The transverse-field Ising model on a ring of 13 with second-neighbour bonds, at Γ = 1

With Pauli matrices on 13 sites, H = C − Γ Σ Xᵢ and C = Σ J ZᵢZⱼ over 26 bonds:
J = 1 on the path 1–2–…–13, 1–3, 1–12, 1–13, 2–4, 2–13, 3–5, 4–6, 5–7, 6–8, 7–9, 8–10, 9–11, 10–12, 11–13
Bound the lowest energy E₀.

Bounds are rounded outwards (lower ones down, upper ones up), and the values g(b) are rounded down before they are summed. Errors come from the printed bounds.

C is least, −10, in 208 configurations, such as {1,2,5,8,11} down, which frustrates 1–2, 3–4, 4–6, 6–7, 7–9, 9–10, 10–12, 12–13. So −10 − 13×1 = −23 ≤ E₀ ≤ −13, the energy with every X = 1. Give each site half of its bonds' energy, of size at most ½Σ|J|. Xᵢ anticommutes with that, so E₀ ≥ −13×√(1² + 2²) ≥ −29.069. That ignores frustration. Sharing out only 0.2C, and bounding the rest by C's minimum, E₀ ≥ −0.8×10 − 13×√(1² + 0.4²) ≥ −22.002.

No off-diagonal element is positive, so E₀ ≥ min Hψ/ψ over configurations, for any ψ > 0 (Barta). Take ψ = r^(C/2) with r = 0.734. If flipping site i raises C by 2bᵢ, then Hψ/ψ = Σ g(bᵢ) with g(b) = −b/2 − 0.734ᵇ, which is at least −2.291 at b = 4, −1.539 at 2, −1 at 0, −0.857 at −2, −1.446 at −4. The worst configuration at each value of C:
C | configurations | down spins of the worst | Hψ/ψ
−10 | 208 | {1,2,5,8,11} | 3g(4) + 4g(2) + 6g(0) ≥ −19.029
−6 | 1612 | {1,4,7,10} | 4g(4) + 7g(0) + 2g(−2) ≥ −17.878
−2 | 2652 | {1,4,5,8} | 2g(4) + 4g(2) + 2g(0) + 4g(−2) + g(−4) ≥ −17.612
2 | 2054 | {1,2,5,6} | 6g(2) + 2g(0) + 2g(−2) + 3g(−4) ≥ −17.286
6 | 1144 | {1,2,5} | g(4) + 3g(2) + 2g(0) + 3g(−2) + 4g(−4) ≥ −17.263
10 | 338 | {1,4} | 2g(4) + 2g(0) + 4g(−2) + 5g(−4) ≥ −17.24
14 | 156 | {1,2} | 2g(2) + 2g(0) + 2g(−2) + 7g(−4) ≥ −16.914
18 | 26 | {1} | g(4) + 4g(−2) + 8g(−4) ≥ −17.287
26 | 2 | {} | 13g(−4) ≥ −18.798
So Barta's bound is E₀ ≥ −19.029.

The eigenvector certifies −17.32919 ≤ E₀ ≤ −17.32918. It has mean X ≈ 0.75, and weight ≈ 0.53 on the 208 minima of C. Optimized Barta and Rayleigh bounds, with sizes counted after symmetry, and errors from that upper end relative to the 4.32918 that it gains below −13:
  log ψ ∝ C (1 parameter): −19.016 (39%) and −17.077 (5.8%)
  a weight per bond (2 parameters): −18.647 (30%) and −17.120 (4.8%)
  + ZᵢZⱼ at distance 2 (4 parameters): −17.896 (13%) and −17.278 (1.2%)
  + all ZᵢZⱼ (6 parameters): −17.730 (9.3%) and −17.313 (0.37%)
  + any function of each bᵢ (8 parameters): −17.521 (4.4%) and −17.3232 (0.14%)
Minimizing ⟨H⟩ subject only to ⟨O†O⟩ ≥ 0 needs no enumeration. It gives −18.332 (23%; 19 moments) with O spanned by 1 and single Paulis, −18.299 (22%; 45 moments) with bond ZZ too and −17.460 (3.0%; 317 moments, 1 s) with all bond strings.

The two simple lower bounds at other fields, each retuned, with wC shared out among the sites and the rest bounded by C's minimum:
Γ | w | anticommutation ≥ | r | Barta ≥ | E₀ ≤
0.25 | 0.05 | −13.01 | 0.542 | −11.86 | −11.36
3 | 0.65 | −46.01 | 0.8696 | −42.23 | −40.78
10 | 1 | −132.58 | 0.9537 | −131.20 | −130.60